Is there a gap in a qubit chain with the moves 001 ↔ 010 ↔ 100 and 011 ↔ 110?

Each site of an infinite chain has the states |0⟩, |1⟩, and H = Σhᵢ, where hᵢ acts on 3 consecutive sites as P₁ + P₂, with orthogonal projectors on
P₁: |001⟩ + 2|010⟩ + 2|100⟩
P₂: 3|011⟩ − 2|110⟩
Bound Δ, the infimum of the positive spectrum over all finite defects and domain walls between zero-energy states.

All bounds are rounded outwards (lower ones down, upper ones up). The percentage width comes from the printed bounds, as does the percentage after “at least”, which is rounded down.

The moves conserve the count N(1). Up to period 3, the repeating patterns on which no term acts are 0 and 1.

Upper bounds. H maps a finite defect in such patterns only to other shapes and positions of it, and any positive level among these is at least Δ (z is the Bloch phase per step, tried at ±1). A search of hundreds of defects for low levels gave these examples:
- …000 1 000… only hops, in steps of 1. On it 9H = 9 + 6z + 6z⁻¹ + 2z² + 2z⁻². At z = −1 this is 1/9.
- …111 0 111… only hops, in steps of 2. On it 13H = 13 − 6z − 6z⁻¹. At z = 1 this is 1/13.

On 4 sites, h₁+h₂ splits the strings on which it acts into connected classes:
0001 0010 0100 1000: [[1,2,2,0], [2,5,6,2], [2,6,8,4], [0,2,4,4]]/9, eigenvalues 0 (×2), 1/3, 5/3
0011 0101 0110 1001 1010 1100: [[94,26,−54,26,0,0], [26,52,0,52,0,0], [−54,0,117,0,0,−54], [26,52,0,65,26,26], [0,0,0,26,52,52], [0,0,−54,26,52,88]]/117, characteristic polynomial x²(x − 1)²(13689x² − 27378x + 7172), eigenvalues 0 (×2), 0.310, 1 (×2), 1.69
0111 1101 (and 1 more with this spectrum): [[9,−6], [−6,4]]/13, eigenvalues 0, 1

On 5 sites, h₁+h₂+h₃ has these classes:
00001 00010 00100 01000 10000: [[1,2,2,0,0], [2,5,6,2,0], [2,6,9,6,2], [0,2,6,8,4], [0,0,2,4,4]]/9, characteristic polynomial x²(9x − 7)(9x² − 20x + 3), eigenvalues 0 (×2), (10 − √73)/9, 7/9, (10 + √73)/9
the 10 strings connected to 00011: eigenvalues 0, 0.0187, 0.164, 0.323, 0.533, …
the 10 strings connected to 00111: characteristic polynomial x²(13x − 7)²(x − 1)(13x − 19)²(13689x³ − 54756x² + 61252x − 14344), eigenvalues 0 (×2), 0.317, 7/13 (×2), 1, 19/13 (×2), …
01111 11011 11110: [[9,−6,0], [−6,13,−6], [0,−6,4]]/13, eigenvalues 0, 7/13, 19/13
10111 11101: [[9,−6], [−6,4]]/13, eigenvalues 0, 1

Lower bounds. Let εₘ be the least nonzero level of m consecutive terms with open ends. Terms more than 2 apart commute, so their products are ≥ 0, and ‖h‖ ≤ 1. Squaring the block and adding its translates, as Knabe did, then gives Δ ≥ (mεₘ − 2²)/(m − 2), which no length below makes positive. More flexibly, a semidefinite program makes Σᵢⱼhᵢhⱼ/(m − |i − j|) − γΣhᵢ/m + Y⊗1 − 1⊗Y ≥ 0 on the block, where Y acts on the excited states of m − 1 terms, within each class of strings that they connect. Over all translates Y cancels and only distant products are missing, so H² ≥ γH and Δ ≥ γ.
m | largest matrix | εₘ ≥ | in the class of | unknowns in Y | γ | seconds
3 | 10 | 0.0186 | 00011 | 15 | fails (≈ −1.1) | 0.03
4 | 20 | 0.0112 | 000111 | 91 | fails (≈ −0.44) | 0.05
5 | 35 | 0.0102 | 0001111 | 422 | 0.0271 | 0.2
6 | 70 | 0.0103 | 00011111 | 1684 | 0.0555 | 2
7 | 126 | 0.00970 | 000111111 | 6439 | 0.0555 | 34
8 | 252 | 0.00941 | 0001111111 | – | not run | 0.09

What mattered at m = 6. Each version of that inequality is limited by a worst block state (uncertified), whose products at distance 0, 1, … add up to about the best γ, in units of its energy. With Y = 0 it has 1, 5, 7, 38, 13, 36% of its energy on successive terms, whereas Y forces equal shares.
version | % of its energy in the leading parts of h | products by distance | γ
Y = 0 | P₁: 77, P₂: 23 | 1.000, −0.321, −1.099, 0.022, 0.034, 0.002 | none
no products beyond distance 2 | P₁: 71, P₂: 29 | 1.000, −0.662, −0.365 | none
full | P₁: 100 | 1.0000, −1.0000, 0.0556, ≈0, ≈0, ≈0 | 0.0555

So 0.0555 ≤ Δ ≤ 1/13, a width of 28% of the upper bound. The level ε₈ ≤ 0.00942, with 1, 1, 5, 6, 22, 18, 30, 17% of its energy on successive terms, lies at least 83% below Δ: the ends put it inside the bulk gap.